Model of an ion on its first red and second blue sidebands with a Stark term: fifth level of a sector

A doublet (σz = ±1, σ₊ = σ₋† = |↑⟩⟨↓|) couples to an untruncated oscillator a. In units of a's quantum,
H = a†a + 0.1σz − 0.5σz a†a + 0.6(aσ₊ + a†σ₋) + 0.4(a†²σ₊ + a²σ₋).
Enclose the fifth-lowest eigenvalue E among the states that H connects to |0,↑⟩ (no quanta).

Bounds are rounded outwards (lower ones down, upper ones up). Gaps come from the printed numbers.

a²σ₋ annihilates |0,↑⟩, and a†σ₋ and a†²σ₊ alternately generate |0,↑⟩, |1,↓⟩, |3,↑⟩, |4,↓⟩, |6,↑⟩, …. In this chain d(n) = ⟨n|H|n⟩ and β(n) = ⟨n−1|H|n⟩², counting sites from 0.
|3j,↑⟩: d(2j) = 3j + 0.1 − 0.5(3j) = 1.5j + 0.1, β(2j) = 0.16(3j)(3j−1).
|3j+1,↓⟩: d(2j+1) = (3j+1) − 0.1 + 0.5(3j+1) = 4.5j + 1.4, β(2j+1) = 0.36(3j+1).
Thus d = 0.1, 1.4, 1.6, 5.9, 3.1, 10.4, 4.6, 14.9, … and β = 0, 0.36, 0.96, 1.44, 4.8, 2.52, 11.52, 3.6, ….

For any weight q > 0, a link can lower the energy by at most qψ(n)² + (β/q)ψ(n−1)², by a completed square. So H ≥ diag R, with R(n) = d(n) − q(n) − β(n+1)/q(n+1) and q(0) = 0. For the tail, q(2j) = 0.25(3j) and q(2j+1) = 0.5(3j+1) give
R(2j) = 1.5j + 0.1 − 0.25(3j) − 0.72 = 0.75j − 0.62,
R(2j+1) = 4.5j + 1.4 − 0.5(3j+1) − 0.64(3j+2) = 1.08j − 0.38.
Beyond site 13, R(n) ≥ R(14) = 4.63 ≥ x = 2.832, so there the pivots of H − x, eliminated inwards by p(n) = d(n) − x − β(n+1)/p(n+1), are at least q(n). From q(14) = 5.25, rounding down:
p(13): 25.568 − 67.2/5.25 → 12.768
p(12): 6.268 − 6.84/12.768 → 5.732
p(11): 21.068 − 48.96/5.732 → 12.526
p(10): 4.768 − 5.76/12.526 → 4.308
p(9): 16.568 − 33.6/4.308 → 8.768
p(8): 3.268 − 4.68/8.768 → 2.734
p(7): 12.068 − 21.12/2.734 → 4.343
p(6): 1.768 − 3.6/4.343 → 0.939
p(5): 7.568 − 11.52/0.939 → −4.701
p(4): 0.268 + 2.52/4.701 → 0.804
p(3): 3.068 − 4.8/0.804 → −2.903
p(2): −1.232 + 1.44/2.903 → −0.736
p(1): −1.432 + 0.96/0.736 → −0.128
p(0): −2.732 + 0.36/0.128 → 0.08
With four negative pivots, Sylvester's law of inertia allows at most four levels below x, so E ≥ 2.832.

Cutting the chain after site 13 can only raise each level (Ritz). At x = 2.834, rounding up:
p(13): 25.566 → 25.566
p(12): 6.266 − 6.84/25.566 → 5.999
p(11): 21.066 − 48.96/5.999 → 12.905
p(10): 4.766 − 5.76/12.905 → 4.32
p(9): 16.566 − 33.6/4.32 → 8.789
p(8): 3.266 − 4.68/8.789 → 2.734
p(7): 12.066 − 21.12/2.734 → 4.342
p(6): 1.766 − 3.6/4.342 → 0.937
p(5): 7.566 − 11.52/0.937 → −4.728
p(4): 0.266 + 2.52/4.728 → 0.799
p(3): 3.066 − 4.8/0.799 → −2.941
p(2): −1.234 + 1.44/2.941 → −0.744
p(1): −1.434 + 0.96/0.744 → −0.143
p(0): −2.734 + 0.36/0.143 → −0.216
Five are negative, so E < 2.834.

Likewise, with more digits and enough sites to converge, for levels 1 to 6:
level | uncoupled | lower | upper
1 | 0.1 | −0.2510 | −0.2509
2 | 1.4 | 0.5544 | 0.5545
3 | 1.6 | 1.5080 | 1.5081
4 | 3.1 | 2.4198 | 2.4199
5 | 4.6 | 2.8325 | 2.8326
6 | 5.9 | 3.8337 | 3.8338
Levels 4 and 5 stay at least 0.412 apart.

Levels 4 to 6 have the mean spacing D ≈ 0.707. Each row is a separate certificate, whose pivots keep more digits than the worked ones.
last site kept | lower (pivots) | upper (chain cut there) | gap/D | time
4 | 1.63 (tail) | 7.31 | 8.0 | 2 ms
6 | 2.38 (tail) | 3.30 | 1.3 | 3 ms
8 | 2.800 | 2.901 | 0.14 | 4 ms
11 | 2.8305 | 2.8354 | 0.0069 | 3 ms
15 | 2.8325790 | 2.8325858 | 9.6e-6 | 4 ms
18 | 2.8325823925 | 2.8325823996 | 1.0e-8 | 5 ms
(tail): set by the least R further out.

The uncertified eigenvector's largest weights are 28% on |9,↑⟩, 19% on |6,↑⟩ and 15% on |12,↑⟩, with ⟨a†a⟩ ≈ 7.29 and ⟨σz⟩ ≈ 0.605.